Order of two Bloch levels at H in a body-centred cubic lattice with space group I432

A particle in the infinite continuum has H = −∇² + V, with

V = 0.8 C₁ + 0.3 C₂ − 0.4 C₃
C₁ = cos(x + y) + cos(x − y) + cyclic
C₂ = cos(2x + 2y) + cos(2x − 2y) + cyclic
C₃ = sin 3x sin 2y sin z − sin 3x sin y sin 2z + cyclic

Lengths are in units of a/2π and energies of (2πħ/a)²/2m, for a cube of side a. Reciprocal vectors G = (h, j, l) have integer entries with h + j + l even, and |G|² = h² + j² + l².

At Bloch vector k = (1, 0, 0), sector A is odd under (x, y, z) → (−x, −z, −y) and (−x, y, −z). Sector B is even under (−x, −z, −y) and (−y, x, z). Bound their lowest levels, E_A and E_B, and Δ = E_B − E_A. “+ cyclic” adds the two images, under x → y → z → x, of all the terms before it in its sum.

Bounds are rounded outwards (lower ones down, upper ones up). Percentages, and bounds on Δ for this V, come from the printed numbers.

Term by term V ≥ −(0.8×6 + 0.3×6 + 0.4×6) = −9, and subdividing the cell proves V ≥ v = −2.71.

Sector A has symmetrized waves of kinetic energy 1, 3, 5, …, of which 24 are needed.

function | kinetic energy t | mean square
f₁ = sin x | 1 | 1/2
f₂ = sin x cos y cos z | 3 | 1/8
f₃ = sin 2x cos y + sin 2x cos z | 5 | 1/2
f₄ = sin x cos 2y + sin x cos 2z | 5 | 1/2
f₅ = sin 2y sin z − sin y sin 2z | 5 | 1/2
f₆ = cos 2x sin 2y sin z − cos 2x sin y sin 2z | 9 | 1/4
f₇ = sin 2x cos 2y cos z + sin 2x cos y cos 2z | 9 | 1/4
f₈ = sin x cos 2y cos 2z | 9 | 1/8
f₉ = sin 3x cos y cos z | 11 | 1/8
f₁₀ = cos x sin 3y sin z − cos x sin y sin 3z | 11 | 1/4
f₁₁ = sin 3x cos 2y + sin 3x cos 2z | 13 | 1/2
f₁₂ = sin 3y sin 2z − sin 2y sin 3z | 13 | 1/2
f₁₃ = cos 2x sin 3y sin 2z − cos 2x sin 2y sin 3z | 17 | 1/4
f₁₄ = sin 4y sin z − sin y sin 4z | 17 | 1/2
f₁₅ = cos 3x sin 3y sin z − cos 3x sin y sin 3z | 19 | 1/4
f₁₆ = sin 3x cos 3y cos z + sin 3x cos y cos 3z | 19 | 1/4
f₁₇ = sin x cos 3y cos 3z | 19 | 1/8
f₁₈ = cos 4x sin 2y sin z − cos 4x sin y sin 2z | 21 | 1/4
f₁₉ = cos 2x sin 4y sin z − cos 2x sin y sin 4z | 21 | 1/4
f₂₀ = cos x sin 4y sin 2z − cos x sin 2y sin 4z | 21 | 1/4
f₂₁ = sin 4y sin 3z − sin 3y sin 4z | 25 | 1/2
f₂₂ = cos 4x sin 3y sin 2z − cos 4x sin 2y sin 3z | 29 | 1/4
f₂₃ = cos 3x sin 4y sin 2z − cos 3x sin 2y sin 4z | 29 | 1/4
f₂₄ = cos 2x sin 4y sin 3z − cos 2x sin 3y sin 4z | 29 | 1/4

C₁f₁ = 2 f₂ + f₃
C₂f₁ = −f₄ + 2 f₈ + f₁₁
C₃f₁ = (1/2) f₆ − (1/2) f₁₀ + (1/2) f₁₂ − (1/2) f₁₃ + (1/2) f₁₅ − (1/2) f₁₈
Vf₁ = 1.6 f₂ + 0.8 f₃ − 0.3 f₄ − 0.2 f₆ + 0.6 f₈ + 0.2 f₁₀ + 0.3 f₁₁ − 0.2 f₁₂ + 0.2 f₁₃ − 0.2 f₁₅ + 0.2 f₁₈
C₁f₂ = (1/2) f₁ + (1/2) f₃ + (1/2) f₄ + (1/2) f₇ + (1/2) f₈
C₂f₂ = −(1/2) f₂ + f₉ + (1/2) f₁₆ + (1/2) f₁₇
C₃f₂ = (1/8) f₅ − (1/4) f₆ − (1/8) f₁₂ + (1/4) f₁₃ + (1/8) f₁₄ + (1/8) f₁₈ − (1/8) f₁₉ − (1/8) f₂₀ + (1/8) f₂₁ − (1/8) f₂₂ + (1/8) f₂₃ − (1/8) f₂₄
Vf₂ = 0.4 f₁ − 0.15 f₂ + 0.4 f₃ + 0.4 f₄ − 0.05 f₅ + 0.1 f₆ + 0.4 f₇ + 0.4 f₈ + 0.3 f₉ + 0.05 f₁₂ − 0.1 f₁₃ − 0.05 f₁₄ + 0.15 f₁₆ + 0.15 f₁₇ − 0.05 f₁₈ + 0.05 f₁₉ + 0.05 f₂₀ − 0.05 f₂₁ + 0.05 f₂₂ − 0.05 f₂₃ + 0.05 f₂₄

So f₁ has energy θ = 1, and squared couplings (after normalization) w₂ = 1.6²/4 = 0.64, w₃ = 0.8² = 0.64, w₄ = 0.3² = 0.09, w₆ = 0.2²/2 = 0.02, w₈ = 0.6²/4 = 0.09, w₁₀ = 0.2²/2 = 0.02, w₁₁ = 0.3² = 0.09, w₁₂ = 0.2² = 0.04, w₁₃ = 0.2²/2 = 0.02, w₁₅ = 0.2²/2 = 0.02 and w₁₈ = 0.2²/2 = 0.02. Orthogonal to f₁ and f₂, H ≥ t + v ≥ 5 − 2.71 = 2.29. So E = 0.38 is a lower bound if the Schur complement of H − E on f₁ and f₂ is nonnegative. Each other function lowers that by at most the product of its couplings over t + v − E, which leaves 1/2 × [[a, b], [b, c]], with
a = 0.62 − 0.73/1.91 − 0.11/5.91 − 0.02/7.91 − 0.13/9.91 − 0.02/13.91 − 0.02/15.91 − 0.02/17.91 ≥ 0.199
c = 0.6175 − 0.3225/1.91 − 0.125/5.91 − 0.0225/7.91 − 0.0025/9.91 − 0.0075/13.91 − 0.016875/15.91 − 0.00375/17.91 − 0.0025/21.91 − 0.00375/25.91 ≥ 0.422
|b| = |0.4 − 0.2/1.91 − 0.05/5.91 + 0.01/9.91 + 0.01/13.91 + 0.005/17.91| ≤ 0.289
As a > 0 and ac ≥ b², E_A ≥ 0.38. From above, f₁ + u f₂ has energy (1 + 0.8 u + 0.7125 u²)/(1 + 0.25 u²), and u = −0.74 gives E_A ≤ 0.71.

Sector B starts at t = 1, 3, 5, …, of which nine are needed.

function | t | mean square
g₁ = cos x + cos y + cos z | 1 | 3/2
g₂ = cos x cos y cos z | 3 | 1/8
g₃ = cos 2x cos y + cos 2x cos z + cyclic | 5 | 3/2
g₄ = cos 2x cos 2y cos z + cyclic | 9 | 3/8
g₅ = cos 3x cos y cos z + cyclic | 11 | 3/8
g₆ = cos 3x cos 2y + cos 3x cos 2z + cyclic | 13 | 3/2
g₇ = cos 3x cos 3y cos z + cyclic | 19 | 3/8
g₈ = sin 4x sin 2y sin z − sin 4x sin y sin 2z + cyclic | 21 | 3/4
g₉ = sin 4x sin 3y sin 2z − sin 4x sin 2y sin 3z + cyclic | 29 | 3/4

C₁g₁ = 2 g₁ + 6 g₂ + g₃
C₂g₁ = g₃ + 2 g₄ + g₆
C₃g₁ = (1/2) g₈
Vg₁ = 1.6 g₁ + 4.8 g₂ + 1.1 g₃ + 0.6 g₄ + 0.3 g₆ − 0.2 g₈
C₁g₂ = (1/2) g₁ + (1/2) g₃ + (1/2) g₄
C₂g₂ = (3/2) g₂ + g₅ + (1/2) g₇
C₃g₂ = −(1/8) g₈ + (1/8) g₉
Vg₂ = 0.4 g₁ + 0.45 g₂ + 0.4 g₃ + 0.4 g₄ + 0.3 g₅ + 0.15 g₇ + 0.05 g₈ − 0.05 g₉

Here θ = 1 + 1.6 = 2.6, and w₂ = 4.8²/12 = 1.92, w₃ = 1.1² = 1.21, w₄ = 0.6²/4 = 0.09, w₆ = 0.3² = 0.09 and w₈ = 0.2²/2 = 0.02. Keeping g₁ and g₂, with E = 1.26 below 5 − 2.71:
a = 1.34 − 1.21/1.03 − 0.09/5.03 − 0.09/9.03 − 0.02/17.03 ≥ 0.136
c = 0.1825 − 0.16/1.03 − 0.04/5.03 − 0.0225/7.03 − 0.005625/15.03 − 0.00125/17.03 − 0.00125/25.03 ≥ 0.015
|b| = |0.4 − 0.44/1.03 − 0.06/5.03 + 0.005/17.03| ≤ 0.039
As a > 0 and ac ≥ b², E_B ≥ 1.26. From above, g₁ + u g₂ has energy (2.6 + 0.8 u + 0.2875 u²)/(1 + (1/12) u²), and u = −2.6 gives E_B ≤ 1.58.

So far 0.55 ≤ Δ ≤ 1.2, which already puts A lower. Now let P project on a sector's n functions of least kinetic energy, listed above or not. Ritz's upper bound ignores the rest. Schur's lower bound keeps the couplings to them, but lowers V to −2.71 among them. Aronszajn's lowers W = V + 2.71 ≥ 0 to WP(PWP)⁻¹PW, and also bounds the second level, which Temple's inequality needs.

sector | n | Ritz (upper) | Schur | Aronszajn | Temple | (upper − best lower)/splitting | time
A | 1 | 1.00 | −0.34 | −0.12 | −13.60 | 112% | 5 ms
A | 5 | 0.584 | 0.543 | 0.545 | 0.410 | 3.9% | 5 ms
A | 12 | 0.568 | 0.547 | 0.548 | 0.456 | 2.0% | 7 ms
A | 30 | 0.55136 | 0.55098 | 0.55098 | 0.54696 | 0.038% | 11 ms
A | 74 | 0.5510127 | 0.5510095 | 0.5510095 | 0.5509448 | 0.00032% | 30 ms
B | 1 | 2.60 | −0.46 | −0.03 | no bound | 263% | 4 ms
B | 3 | 1.575 | 1.541 | 1.543 | 1.431 | 3.2% | 5 ms
B | 7 | 1.5546 | 1.5501 | 1.5502 | 1.5158 | 0.44% | 5 ms
B | 16 | 1.55097 | 1.55070 | 1.55070 | 1.54741 | 0.027% | 7 ms
B | 37 | 1.55072092 | 1.55072046 | 1.55072047 | 1.55070834 | 4.5×10⁻⁵% | 10 ms

Hence 0.99970777 ≤ Δ ≤ 0.99971142, and A is lower. Among all the levels at this k (uncertified), E_A is shared by bands 3 to 5 and E_B is band 6.

First-order perturbation theory gives Δ = 1.6. Second order gives 1 − 0.64/2 − 0.73/4 − 0.11/8 − 0.02/10 − 0.13/12 − 0.02/16 − 0.02/18 − 0.02/20 ≈ 0.468 for A, which is provably too low, by about 8.3% of |Δ|. For B it gives 2.6 − 1.92/2 − 1.21/4 − 0.09/8 − 0.09/12 − 0.02/20 ≈ 1.318, which is provably too low, by about 23% of |Δ|.

With λV in place of V, the two unrounded second-order sums predict Δ ≈ 1.6 λ − 0.7498 λ².

λ | predicted | certified Δ
−1 | −2.35 | [−2.09, −2.08]
0.25 | 0.353 | [0.353, 0.354]
0.5 | 0.613 | [0.621, 0.622]
1 | 0.850 | [0.999, 1.000]
2 | 0.201 | [1.58, 1.59]
4 | −5.60 | [2.77, 2.78]